Sturmian bounds for H₆⁵⁺ as an uneven chain

Nuclei 1–6, each of charge 1, are fixed on the z axis at 0, 1.5, 3, 4.5, 6 and 8.25. An electron in ℝ³, at distances r₁, …, r₆ from them, has H = −½Δ − 1/r₁ − … − 1/r₆ in atomic units. We enclose its ground energy E.

Bounds are rounded outwards (lower ones down, upper ones up), and the ratios Mv/v up for E's lower bound and down for its upper one. Gaps and percentages of −E come from the printed bounds.

The point group is C∞v, and no two sites are equivalent. The table gives the distances Rᵢⱼ, the potential of the other charges Zⱼ, and ⟨H⟩ (rounded up) in each nucleus's own 1s orbital. Distances, overlaps and matrices are shown rounded, but used unrounded.
site | to 1 | to 2 | to 3 | to 4 | to 5 | to 6 | Σ Zⱼ/Rᵢⱼ | 1s energy
1 | 0 | 1.5 | 3 | 4.5 | 6 | 8.25 | 1.51 | −1.92
2 | 1.5 | 0 | 1.5 | 3 | 4.5 | 6.75 | 2.04 | −2.36
3 | 3 | 1.5 | 0 | 1.5 | 3 | 5.25 | 2.19 | −2.51
4 | 4.5 | 3 | 1.5 | 0 | 1.5 | 3.75 | 2.16 | −2.48
5 | 6 | 4.5 | 3 | 1.5 | 0 | 2.25 | 1.83 | −2.23
6 | 8.25 | 6.75 | 5.25 | 3.75 | 2.25 | 0 | 1.17 | −1.65
Site 3 gives E ≤ −2.51, and merging all 6 units of charge gives E ≥ −18.

In the inner product of −½Δ + k²/2, k/rᵢ = Σₙ Pᵢₙ/n, where Pᵢₙ projects on the n² Sturmians of shell n about site i (hydrogen orbitals, all with exponent k). So H ≥ −k²/2 exactly when K = Σ ZᵢPᵢₙ/n is at most k (Birman–Schwinger). Past shell N, replacing 1/n by 1/(N+1) raises K and gives a lower bound on E, while replacing it by 0 gives an upper bound. As Σₙ Pᵢₙ = 1, either leaves a finite matrix.

For N = 1, K ≤ 3 + ½Σ ZᵢPᵢ₁, and that sum's nonzero eigenvalues are those of Mᵢⱼ = S(Rᵢⱼ)Zⱼ, with the overlap S(R) = (1+kR)e^(−kR). For a positive v, the top one lies between the least and greatest (Mv)ᵢ/vᵢ (Collatz–Wielandt). At k = 3.6, S(1.5) = 0.029, S(2.25) = 0.0028 and the rest are under 0.0005. Here are M and a v:
M | 1 | 2 | 3 | 4 | 5 | 6 | v | Mv/v
1 | 1 | 0.029 | <0.001 | <0.001 | <0.001 | <0.001 | 1 | 1.030
2 | 0.029 | 1 | 0.029 | <0.001 | <0.001 | <0.001 | 1 | 1.059
3 | <0.001 | 0.029 | 1 | 0.029 | <0.001 | <0.001 | 1 | 1.059
4 | <0.001 | <0.001 | 0.029 | 1 | 0.029 | <0.001 | 1 | 1.059
5 | <0.001 | <0.001 | <0.001 | 0.029 | 1 | 0.003 | 1 | 1.032
6 | <0.001 | <0.001 | <0.001 | <0.001 | 0.003 | 1 | 1 | 1.003
So K ≤ 3 + 1.059/2 ≤ 3.6, and E ≥ −6.48.
For the upper bound, K ≥ Σ ZᵢPᵢ₁. At k = 1.58, S(1.5) = 0.315, S(2.25) = 0.130, S(3) = 0.050, S(3.75) = 0.019, S(4.5) = 0.0066, S(5.25) = 0.0023, S(6) = 0.00080 and the rest are under 0.0005. Here are M and a v:
M | 1 | 2 | 3 | 4 | 5 | 6 | v | Mv/v
1 | 1 | 0.315 | 0.050 | 0.007 | 0.001 | <0.001 | 5 | 1.605
2 | 0.315 | 1 | 0.315 | 0.050 | 0.007 | <0.001 | 8 | 1.605
3 | 0.050 | 0.315 | 1 | 0.315 | 0.050 | 0.002 | 9 | 1.616
4 | 0.007 | 0.050 | 0.315 | 1 | 0.315 | 0.019 | 8 | 1.607
5 | 0.001 | 0.007 | 0.050 | 0.315 | 1 | 0.130 | 5 | 1.631
6 | <0.001 | <0.001 | 0.002 | 0.019 | 0.130 | 1 | 1 | 1.822
So K reaches 1.605 ≥ 1.58, and E ≤ −1.2482.

More shells, with k tuned, give these bounds in interval arithmetic. Only functions invariant under C∞v are needed, as the ground state is positive.
N | functions | tail 6/(N+1) | lower | upper | gap/(−E) | time
1 | 6 | 3 | −6.23 | −1.27 | 181% | 50 ms
2 | 18 | 2 | −3.90 | −1.69 | 81% | 40 ms
3 | 36 | 3/2 | −3.22 | −2.06 | 42% | 40 ms
4 | 60 | 6/5 | −2.96 | −2.29 | 24% | 40 ms
6 | 126 | 6/7 | −2.80 | −2.57 | 8.4% | 60 ms
8 | 216 | 2/3 | −2.759 | −2.683 | 2.8% | 90 ms
12 | 468 | 6/13 | −2.745 | −2.728 | 0.62% | 0.3 s
16 | 816 | 6/17 | −2.7413 | −2.7349 | 0.23% | 0.8 s
20 | 1260 | 2/7 | −2.7403 | −2.7369 | 0.12% | 1.4 s
From N = 12 to 20 the gap falls like N^−3.2. The upper bound passes site 3's −2.51 by N = 6. An uncertified Ritz calculation in 294 Gaussians gives −2.7390.

A cut only misprices the weight beyond it. Here, uncertified, are the N = 20 trial state's weights ⟨Pᵢₙ⟩ in percent, the Gaussians' ⟨1/rᵢ⟩ = −∂E/∂Zᵢ, and the same derivative of the N = 2 lower bound.
site | n=1 | 2 | 3 | 4 | 5 | 6 | 7 | 8 | 9 | n>9 | ⟨1/rᵢ⟩ | at N=2
1 | 1.4 | 4.7 | 11.7 | 18.0 | 19.8 | 17.3 | 11.3 | 6.0 | 3.2 | 6.6 | 0.333 | 0.927
2 | 15.9 | 19.3 | 24.0 | 18.5 | 10.8 | 5.2 | 2.5 | 1.2 | 0.7 | 1.9 | 0.630 | 1.28
3 | 43.9 | 28.7 | 17.9 | 5.0 | 2.9 | 0.2 | 0.5 | 0.2 | 0.1 | 0.6 | 0.995 | 1.48
4 | 33.6 | 26.4 | 21.2 | 10.0 | 4.9 | 1.4 | 0.9 | 0.4 | 0.3 | 0.9 | 0.867 | 1.28
5 | 6.4 | 12.4 | 20.7 | 21.6 | 16.1 | 10.2 | 5.3 | 2.5 | 1.4 | 3.4 | 0.468 | 0.932
6 | <0.1 | 0.3 | 1.6 | 5.6 | 11.9 | 17.3 | 18.8 | 15.5 | 10.2 | 18.8 | 0.219 | 0.801
So ⟨−½Δ⟩ ≈ −2.739 + 0.333 + 0.630 + 0.995 + 0.867 + 0.468 + 0.219 ≈ 0.77. Cutting only some sites from 16 shells to 2 drops the lower bound from −2.742 to −3.059 for {6} (12% of −E), −2.982 for {1} (8.8%), −2.919 for {5} (6.5%), −2.861 for {2} (4.3%), −2.797 for {4} (2.0%) and −2.766 for {3} (0.88%).

Taking one nucleus away, with the others fixed, releases its repulsion less the rise in E:
removed | N | new E | repulsion lost | net energy released
1 | 16 | [−2.4557, −2.4514] | [1.5101, 1.5102] | [1.2212, 1.2290]
2 | 16 | [−2.3127, −2.3074] | [2.0370, 2.0371] | [1.6041, 1.6129]
3 | 16 | [−2.0679, −2.0613] | [2.1904, 2.1905] | [1.511, 1.522]
4 | 16 | [−2.1947, −2.1857] | [2.1555, 2.1556] | [1.600, 1.614]
5 | 16 | [−2.3866, −2.3800] | [1.8333, 1.8334] | [1.473, 1.484]
6 | 16 | [−2.5325, −2.5289] | [1.1709, 1.1710] | [0.9595, 0.9666]
These bounds don't decide whether losing 2 or 4 releases most.